Consistent marginals for the spin-(1, ½) XY chain with single-ion anisotropy

Each cell n ∈ ℤ has spins aₙ and bₙ of lengths 1 and ½ (ħ = 1), and

H = Σₙ [aˣₙbˣₙ + bˣₙaˣₙ₊₁ + 0.5 (aʸₙbʸₙ + bʸₙaʸₙ₊₁) − (aᶻₙ)²].

Bound the ground-state energy per cell, e, by requiring a cluster's density matrix to look translation invariant.

Gaps and percentages come from the printed, rounded numbers, unless stated otherwise.

On the consecutive sites b₁, a₂, b₂, a₃, b₃, a₄, b₄ (written b₁…b₄), sharing each term equally among its copies gives

K = (1/3) (aˣ₂bˣ₂ + aˣ₃bˣ₃ + aˣ₄bˣ₄ + bˣ₁aˣ₂ + bˣ₂aˣ₃ + bˣ₃aˣ₄) + (1/6) (aʸ₂bʸ₂ + aʸ₃bʸ₃ + aʸ₄bʸ₄ + bʸ₁aʸ₂ + bʸ₂aʸ₃ + bʸ₃aʸ₄) − (1/3) [(aᶻ₂)² + (aᶻ₃)² + (aᶻ₄)²],

whose translates add up to H. The sectors of K begin at −1.657375 for even parity of the number of steps down from all spins up and −1.654 for odd. So e ≥ −1.65738 (bounds are verified and rounded outwards). Averaged over translations, the true state has the same reduced density matrix (marginal) on b₁…b₃ and b₂…b₄, and minimizing ⟨K⟩ under that condition raises the bound to −1.64432. To see what matters, each row below requires one more operator to have the same mean on all its copies in the cluster. Each was picked for its gain and simplicity, from up to 13 tried at that step.

operator | copies' means in the previous optimal density matrix | e ≥ | part of the full gain so far | lost if only this row is dropped (from unrounded values)
aᶻₙbᶻₙ | −0.10, −0.08, −0.20 | −1.65386 | 27% | 17%
bᶻₙaᶻₙ₊₁ | −0.19, −0.08, −0.09 | −1.65035 | 54% | 17%
bˣₙ(aˣₙ₊₁)²bˣₙ₊₁ | 0.235, 0.225, 0.235 | −1.64633 | 85% | 34%
bʸₙ(aᶻₙ₊₁)²bʸₙ₊₁ | −0.002, −0.015, −0.002 | −1.64599 | 87% | 3%
(aˣₙ)² | 0.973, 0.976, 0.973 | −1.64578 | 89% | 2%
bᶻₙbᶻₙ₊₁ | 0.010, 0.005, 0.010 | −1.64567 | 90% | 0.8%

The multipliers of these conditions add terms that cancel between translates. Rounded, they give the certificate

K′ = 0.34 aˣ₂bˣ₂ + 0.32 aˣ₃bˣ₃ + 0.34 aˣ₄bˣ₄ + 0.34 bˣ₁aˣ₂ + 0.32 bˣ₂aˣ₃ + 0.34 bˣ₃aˣ₄ + 0.16 aʸ₂bʸ₂ + 0.18 aʸ₃bʸ₃ + 0.16 aʸ₄bʸ₄ + 0.16 bʸ₁aʸ₂ + 0.18 bʸ₂aʸ₃ + 0.16 bʸ₃aʸ₄ − 0.34 (aᶻ₂)² − 0.32 (aᶻ₃)² − 0.34 (aᶻ₄)² + 0.1 aᶻ₂bᶻ₂ − 0.04 aᶻ₃bᶻ₃ − 0.06 aᶻ₄bᶻ₄ − 0.06 bᶻ₁aᶻ₂ − 0.04 bᶻ₂aᶻ₃ + 0.1 bᶻ₃aᶻ₄ + 0.4 bˣ₁(aˣ₂)²bˣ₂ − 0.8 bˣ₂(aˣ₃)²bˣ₃ + 0.4 bˣ₃(aˣ₄)²bˣ₄ + 0.04 bʸ₁(aᶻ₂)²bʸ₂ − 0.08 bʸ₂(aᶻ₃)²bʸ₃ + 0.04 bʸ₃(aᶻ₄)²bʸ₄ − 0.08 (aˣ₂)² + 0.16 (aˣ₃)² − 0.08 (aˣ₄)² + 0.02 bᶻ₁bᶻ₂ − 0.04 bᶻ₂bᶻ₃ + 0.02 bᶻ₃bᶻ₄.

The sectors of K′ begin at −1.64636 for even parity and −1.645 for odd. So e ≥ −1.64636. The last row's −1.64567 uses the multipliers before rounding, and the full −1.64432 uses all the conditions, in separate certificates.

Matrix-product states of bond dimension χ give e ≤ −1.6419 (χ = 2) and −1.64352 (χ = 4 to 32). The best product state found has −1.61803, so the correlation energy is about 0.02549. The table's three lower bounds impose no condition, equal means for the terms of H, and equal marginals. The gap from the third to −1.64352 is given relative to the correlation energy.

best cluster tried of each length | states | no condition | terms of H | marginals | gap | time
a₁b₁a₂ | 18 | −1.659 | −1.659 | −1.659 | 61% | 0.03 s
a₁…b₂ | 36 | −1.712 | −1.65737 | −1.65737 | 54% | 0.04 s
a₁…a₃ | 108 | −1.666 | −1.6481 | −1.6478 | 17% | 0.08 s
a₁…b₃ | 216 | −1.670 | −1.6454 | −1.64444 | 3.6% | 0.5 s
b₁…b₄ | 432 | −1.65738 | −1.6452 | −1.64432 | 3.1% | 3 s

Hence −1.64432 ≤ e ≤ −1.64352. The lower bound comes from the marginals on b₁…b₄, by a separate certificate that is not printed. On b₁…b₄, operators outside H close 52% of the gap left at −1.6452.

uncertified mean (a selection) | optimum on 7 spins | trial state
aˣₙbˣₙ | −0.435 | −0.436
bˣₙaˣₙ₊₁ | −0.435 | −0.436
aʸₙbʸₙ | −0.056 | −0.053
bʸₙaʸₙ₊₁ | −0.056 | −0.053
(aᶻₙ)² | 0.719 | 0.718
aᶻₙbᶻₙ | −0.083 | −0.079
bᶻₙaᶻₙ₊₁ | −0.083 | −0.079
bˣₙ(aˣₙ₊₁)²bˣₙ₊₁ | 0.234 | 0.235

The optimum has entropy 0.17 bits on b₁…b₄ but 1.17 on b₁…b₃, a drop that no translation-invariant state can have.

With coefficient g on O = (aᶻₙ)², equal marginals within a₁…b₃ and freshly optimized trial states with χ ≤ 16 give:

g | e ≥ | e ≤ | product state | gap | ⟨O⟩ at the optimum | in the trial state
−0.25 | −1.163309 | −1.163242 | −1.132782 | 0.22% | 0.555 | 0.554
−0.5 | −1.30974 | −1.30936 | −1.28078 | 1.3% | 0.616 | 0.614
−1 | −1.64444 | −1.64352 | −1.61803 | 3.6% | 0.719 | 0.718
−1.5 | −2.0242 | −2.0230 | −2.0000 | 5.2% | 0.796 | 0.796
−2 | −2.4364 | −2.4351 | −2.4142 | 6.2% | 0.850 | 0.850